Ground-state bootstrap of a loop of three Josephson junctions

Superconducting islands 1 and 2 and the ground, 0, are joined by the junctions 1–0, 1–2 (area 0.5, flux phase π/2) and 2–0. A junction of the default area, 1, has capacitance C and Josephson energy 10, in units of e²/2C. A further capacitance C joins each of 1–0 and 2–0. H = 4nᵀc⁻¹n + V, where c is the capacitance matrix in units of C, nⱼ = −i ∂/∂φⱼ counts Cooper pairs, with no cut-off, and
  V = −10 cos φ₁ − 10 cos φ₂ + 5 sin(φ₁ − φ₂).
Bound the ground energy E₀ on both sides.

Bounds, including derived ones, are rounded outwards (lower ones down, upper ones up). Gaps and growth factors come from the printed numbers.

Here c = [2.5, −0.5; −0.5, 2.5], so the charging energy is (5n₁² + 2n₁n₂ + 5n₂²)/3. The ground state is invariant under (φ₁, φ₂) → (−φ₂, −φ₁). For an angle θ, write i[H, θ] = 2κm with [θ, m] = i, and V′ = i[m, V]. The stationarity of m sin tθ is the recursion 2κt⟨m cos tθ m⟩ = ⟨V′ sin tθ⟩ − ½κt³⟨cos tθ⟩. For instance, at t = 1:
  θ = φ₁: κ = 5/3, m = n₁ + 0.2n₂, V′ = 10 sin φ₁ + 2 sin φ₂ + 4 cos(φ₁ − φ₂)
    ⟨m cos θ m⟩ = 1.5 − 0.25⟨cos φ₁⟩ + 0.6⟨sin φ₂⟩ − 1.5⟨cos 2φ₁⟩ − 0.3⟨cos(φ₁ + φ₂)⟩ + 0.3⟨cos(φ₁ − φ₂)⟩ + 0.6⟨sin(2φ₁ − φ₂)⟩
  θ = φ₁ − φ₂: κ = 8/3, m = 0.5n₁ − 0.5n₂, V′ = 5 sin φ₁ − 5 sin φ₂ + 5 cos(φ₁ − φ₂)
    ⟨m cos θ m⟩ = (15⟨cos φ₁⟩ + 15⟨cos φ₂⟩ − 8⟨cos(φ₁ − φ₂)⟩ − 15⟨cos(2φ₁ − φ₂)⟩ − 15⟨cos(φ₁ − 2φ₂)⟩ + 15⟨sin(2φ₁ − 2φ₂)⟩)/32

For a real periodic F, H is the local energy ε = (H exp F)/exp F plus a positive form in the operators ∂ⱼ − ∂ⱼF. Take
  F = 1.4 cos φ₁ + 1.4 cos φ₂ − 0.6 sin(φ₁ − φ₂)
  ∂₁F = −1.4 sin φ₁ − 0.6 cos(φ₁ − φ₂)
  ∂₂F = −1.4 sin φ₂ + 0.6 cos(φ₁ − φ₂)
  ε = (−562 − 1150 cos φ₁ + 168 sin φ₁ − 1150 cos φ₂ − 168 sin φ₂ + 245 cos 2φ₁ + 98 cos(φ₁ + φ₂) − 98 cos(φ₁ − φ₂) + 510 sin(φ₁ − φ₂) + 245 cos 2φ₂ − 168 sin(2φ₁ − φ₂) − 168 sin(φ₁ − 2φ₂) − 72 cos(2φ₁ − 2φ₂))/150
A sum of squares proves ε ≥ −16.9, so E₀ ≥ −16.9. With more harmonics,
  F = 1.72 cos φ₁ + 1.83 cos φ₂ − 0.07 cos 2φ₁ − 0.63 sin(φ₁ − φ₂) − 0.1 cos 2φ₂ + 0.04 sin(φ₁ − 2φ₂)
  ε = (−350433 − 403920 cos φ₁ + 93672 sin φ₁ − 374352 cos φ₂ − 86688 sin φ₂ + 119920 cos 2φ₁ + 62952 cos(φ₁ + φ₂) − 3024 sin(φ₁ + φ₂) − 62952 cos(φ₁ − φ₂) + 186024 sin(φ₁ − φ₂) + 127445 cos 2φ₂ + 4128 sin 2φ₂ − 24080 cos 3φ₁ − 5124 cos(2φ₁ + φ₂) + 5124 cos(2φ₁ − φ₂) − 86688 sin(2φ₁ − φ₂) − 6880 cos(φ₁ + 2φ₂) − 336 sin(φ₁ + 2φ₂) + 6880 cos(φ₁ − 2φ₂) − 75432 sin(φ₁ − 2φ₂) − 36600 cos 3φ₂ + 980 cos 4φ₁ + 7056 sin(3φ₁ − φ₂) + 560 cos(2φ₁ + 2φ₂) − 32312 cos(2φ₁ − 2φ₂) + 4128 sin(2φ₁ − 2φ₂) + 23256 sin(φ₁ − 3φ₂) + 2000 cos 4φ₂ − 336 sin(3φ₁ − 2φ₂) + 6048 cos(2φ₁ − 3φ₂) − 1440 sin(φ₁ − 4φ₂) − 336 cos(2φ₁ − 4φ₂))/60000
Now ε ≥ −16.6, so E₀ ≥ −16.6.

At level L, an operator O combines products of up to L of V's exponentials, and of up to L − 1 with one nⱼ. Every state has ⟨O†O⟩ ≥ 0, and the ground state is stationary and has ⟨O†[H, O]⟩ ≥ 0 too. The least and greatest ⟨H⟩ that they allow bound E₀, by exactly checked semidefinite duals. The gap is from the lower bound to the best trial energy, relative to the zero-point energy, E₀ − min V ≈ 6.07.

L | operators | lower, from ⟨O†O⟩ alone | lower | upper | gap | seconds
1 | 9 | −16.33 | −16.28 | none | 0.055 | 0.08
2 | 33 | −15.957 | −15.9480 | −15.35 | 2.9×10⁻⁴ | 0.4
3 | 75 | −15.94702 | −15.946250 | −15.936 | 5.9×10⁻⁶ | 5

Trial states give E₀ ≤ −15.79 (a product state) and E₀ ≤ −15.946214 (all |nⱼ| ≤ 15). With constraints left out at level 2:

restriction | lower | distance from the best trial energy grows by
no exponential multiplies an nⱼ | −15.992 | ×26
only multiples of one term's angle | −15.9491 | ×1.6
⟨O†[H, O]⟩ ≥ 0 only at level 1, stationarity kept | −15.9557 | ×5.3
no new operator uses φ₁ or φ₂ | −16.08 | ×75
no new operator uses φ₁ − φ₂ | −15.9496 | ×1.9

The constraints bound other means too. The last two columns are uncertified.

mean of | certified at level 2, with ⟨H⟩ ≤ the trial energy | an optimum of ⟨O†O⟩ ≥ 0 at level 1 | product state
cos φ₁ | [0.81125, 0.81155] | 0.81 | 0.82
sin(φ₁ − φ₂) | [−0.52446, −0.52404] | −0.53 | −0.48
n₁² | [0.9099, 0.9124] | 0.79 | 0.89
n₁n₂ | [−0.2019, −0.2006] | −0.17 | 0 within 10⁻⁴
cos(φ₁ − φ₂) | [0.60178, 0.60226] | 0.60 | 0.58

O = −0.5 cos φ₁ − sin φ₁ + 0.5 cos φ₂ − sin φ₂ has zero mean, ⟨O[H, O]⟩ ≤ 3.847 and ⟨O²⟩ ≥ 0.66, so E₁ − E₀ ≤ 5.829 (diagonalization gives 5.648). With a flux phase of 0 on junction 1–2 instead, level 2 and a trial state put E₀ in [−18.4355, −18.4334], lower by at least 2.48. With a flux phase of π on junction 1–2 instead, level 2 and a trial state put E₀ in [−11.0908, −11.0832], higher by at least 4.85. The harmonic approximation min V + ½Σω, with min V ≈ −22.018 and ω ≈ 6.10, 6.56, gives −15.688, which is provably too high.